Kambe's coupling scheme for a Heisenberg magnet on a graph of seven sites and 13 bonds

Site i has spin sᵢ and spin vector Sᵢ (ħ = 1). Find the lowest eigenvalue E₀, and the fields h at which the magnetization jumps when −hΣᵢ Sᵢᶻ is added, for
  (a) H = −S₁·S₃ + 3S₁·S₆ + 3S₁·S₇ − S₂·S₃ + 3S₂·S₆ + 3S₂·S₇ + 3S₃·S₆ + 3S₃·S₇ + 3S₄·S₆ + 3S₄·S₇ + 3S₅·S₆ + 3S₅·S₇ − S₆·S₇, with spin 1 on sites 1, 2, 4 and 5; 1/2 on sites 3, 6 and 7
  (b) H = 4S₁·S₃ + 3S₁·S₆ + 3S₁·S₇ + 4S₂·S₃ + 3S₂·S₆ + 3S₂·S₇ + 3S₃·S₆ + 3S₃·S₇ + 3S₄·S₆ + 3S₄·S₇ + 3S₅·S₆ + 3S₅·S₇ + 3S₆·S₇, with all spins 1/2
  (c) H = −S₁·S₃ + S₁·S₆ + S₁·S₇ − S₂·S₃ + S₂·S₆ + S₂·S₇ + S₃·S₆ + S₃·S₇ + S₄·S₆ + S₄·S₇ + S₅·S₆ + S₅·S₇ + S₆·S₇, with all spins 1/2
  (d) H = S₁·S₃ + S₁·S₆ + S₁·S₇ + S₂·S₃ + S₂·S₆ + S₂·S₇ + S₃·S₆ + S₃·S₇ + S₄·S₆ + S₄·S₇ + S₅·S₆ + S₅·S₇ + 4S₆·S₇, with spin 3/2 on sites 1 and 2; 1/2 on sites 3, 4, 5, 6 and 7

(a) Let A = S₁ + S₂, B = A + S₃, C = S₄ + S₅, D = B + C, F = S₆ + S₇, S = D + F. Then
  H = −A·S₃ − S₆·S₇ + 3D·F = (1/2)A² − (1/2)B² − (3/2)D² − 2F² + (3/2)S² + 9/8.
These squares commute, a group of spin p has the square p(p + 1), and only the triangle rule ties their spins. For each spin of each group, keep the least sum of the terms within it, with the spins of its two parts that reach it:
  For A, spin 0 gives 0; 1 gives 1; 2 gives 3
  For B, spin 1/2 from (0, 1/2) gives −3/8; 3/2 from (1, 1/2) gives 1 − 15/8 = −7/8; 5/2 from (2, 1/2) gives 3 − 35/8 = −11/8
  For C, spin 0 gives 0; 1 gives 0; 2 gives 0
  For D, spin 1/2 from (5/2, 2) gives −11/8 − 9/8 = −5/2; 3/2 from (5/2, 1) gives −11/8 − 45/8 = −7; 5/2 from (5/2, 0) gives −11/8 − 105/8 = −29/2; 7/2 from (5/2, 1) gives −11/8 − 189/8 = −25; 9/2 from (5/2, 2) gives −11/8 − 297/8 = −77/2
  For F, spin 0 gives 0; 1 gives −4
  For S, spin 1/2 from (3/2, 1) gives −7 − 4 + 9/8 = −79/8; 3/2 from (5/2, 1) gives −29/2 − 4 + 45/8 = −103/8; 5/2 from (7/2, 1) gives −25 − 4 + 105/8 = −127/8; 7/2 from (9/2, 1) gives −77/2 − 4 + 189/8 = −151/8; 9/2 from (9/2, 1) gives −77/2 − 4 + 297/8 = −43/8; 11/2 from (9/2, 1) gives −77/2 − 4 + 429/8 = 89/8

So E₀ = −151/8 + 9/8 = −71/4, at total spin 7/2. Minimizing each square separately would give −173/4, 144% too low. The slopes of the lower convex hull of the last line are the fields: the magnetization jumps to 9/2 at h = 27/2 and to 11/2 at h = 33/2.

(b) With the same groups,
  H = 4A·S₃ + 3S₆·S₇ + 3D·F = −2A² + 2B² − (3/2)D² + (3/2)S² − 15/4.
The least partial sums are
  For A, spin 0 gives 0; 1 gives −4
  For B, spin 1/2 from (1, 1/2) gives −4 + 3/2 = −5/2; 3/2 from (1, 1/2) gives −4 + 15/2 = 7/2
  For C, spin 0 gives 0; 1 gives 0
  For D, spin 1/2 from (1/2, 0) gives −5/2 − 9/8 = −29/8; 3/2 from (1/2, 1) gives −5/2 − 45/8 = −65/8; 5/2 from (3/2, 1) gives 7/2 − 105/8 = −77/8
  For F, spin 0 gives 0; 1 gives 0
  For S, spin 1/2 from (3/2, 1) gives −65/8 + 9/8 = −7; 3/2 from (5/2, 1) gives −77/8 + 45/8 = −4; 5/2 from (5/2, 0) gives −77/8 + 105/8 = 7/2; 7/2 from (5/2, 1) gives −77/8 + 189/8 = 14

So E₀ = −7 − 15/4 = −43/4, at total spin 1/2. Minimizing each square separately would give −73/4, 70% too low. The magnetization jumps to 3/2 at h = 3, to 5/2 at h = 15/2 and to 7/2 at h = 21/2.

(c) With the same groups,
  H = −A·S₃ + S₆·S₇ + D·F = (1/2)A² − (1/2)B² − (1/2)D² + (1/2)S² − 3/8.
The least partial sums are
  For A, spin 0 gives 0; 1 gives 1
  For B, spin 1/2 from (0, 1/2) gives −3/8; 3/2 from (1, 1/2) gives 1 − 15/8 = −7/8
  For C, spin 0 gives 0; 1 gives 0
  For D, spin 1/2 from (3/2, 1) gives −7/8 − 3/8 = −5/4; 3/2 from (3/2, 0) gives −7/8 − 15/8 = −11/4; 5/2 from (3/2, 1) gives −7/8 − 35/8 = −21/4
  For F, spin 0 gives 0; 1 gives 0
  For S, spin 1/2 from (3/2, 1) gives −11/4 + 3/8 = −19/8; 3/2 from (5/2, 1) gives −21/4 + 15/8 = −27/8; 5/2 from (5/2, 0) gives −21/4 + 35/8 = −7/8; 7/2 from (5/2, 1) gives −21/4 + 63/8 = 21/8

So E₀ = −27/8 − 3/8 = −15/4, at total spin 3/2. Minimizing each square separately would give −25/4, 67% too low. The magnetization jumps to 5/2 at h = 5/2 and to 7/2 at h = 7/2.

(d) With the same groups,
  H = A·S₃ + 4S₆·S₇ + D·F = −(1/2)A² + (1/2)B² − (1/2)D² + (3/2)F² + (1/2)S² − 27/8.
The least partial sums are
  For A, spin 0 gives 0; 1 gives −1; 2 gives −3; 3 gives −6
  For B, spin 1/2 from (1, 1/2) gives −1 + 3/8 = −5/8; 3/2 from (2, 1/2) gives −3 + 15/8 = −9/8; 5/2 from (3, 1/2) gives −6 + 35/8 = −13/8; 7/2 from (3, 1/2) gives −6 + 63/8 = 15/8
  For C, spin 0 gives 0; 1 gives 0
  For D, spin 1/2 from (3/2, 1) gives −9/8 − 3/8 = −3/2; 3/2 from (5/2, 1) gives −13/8 − 15/8 = −7/2; 5/2 from (5/2, 0) gives −13/8 − 35/8 = −6; 7/2 from (5/2, 1) gives −13/8 − 63/8 = −19/2; 9/2 from (7/2, 1) gives 15/8 − 99/8 = −21/2
  For F, spin 0 gives 0; 1 gives 3
  For S, spin 1/2 from (1/2, 0) gives −3/2 + 3/8 = −9/8; 3/2 from (3/2, 0) gives −7/2 + 15/8 = −13/8; 5/2 from (7/2, 1) gives −19/2 + 3 + 35/8 = −17/8; 7/2 from (7/2, 0) gives −19/2 + 63/8 = −13/8; 9/2 from (9/2, 0) gives −21/2 + 99/8 = 15/8; 11/2 from (9/2, 1) gives −21/2 + 3 + 143/8 = 83/8

So E₀ = −17/8 − 27/8 = −11/2, at total spin 5/2. Minimizing each square separately would give −21, 282% too low. The magnetization jumps to 7/2 at h = 1/2, to 9/2 at h = 7/2 and to 11/2 at h = 17/2.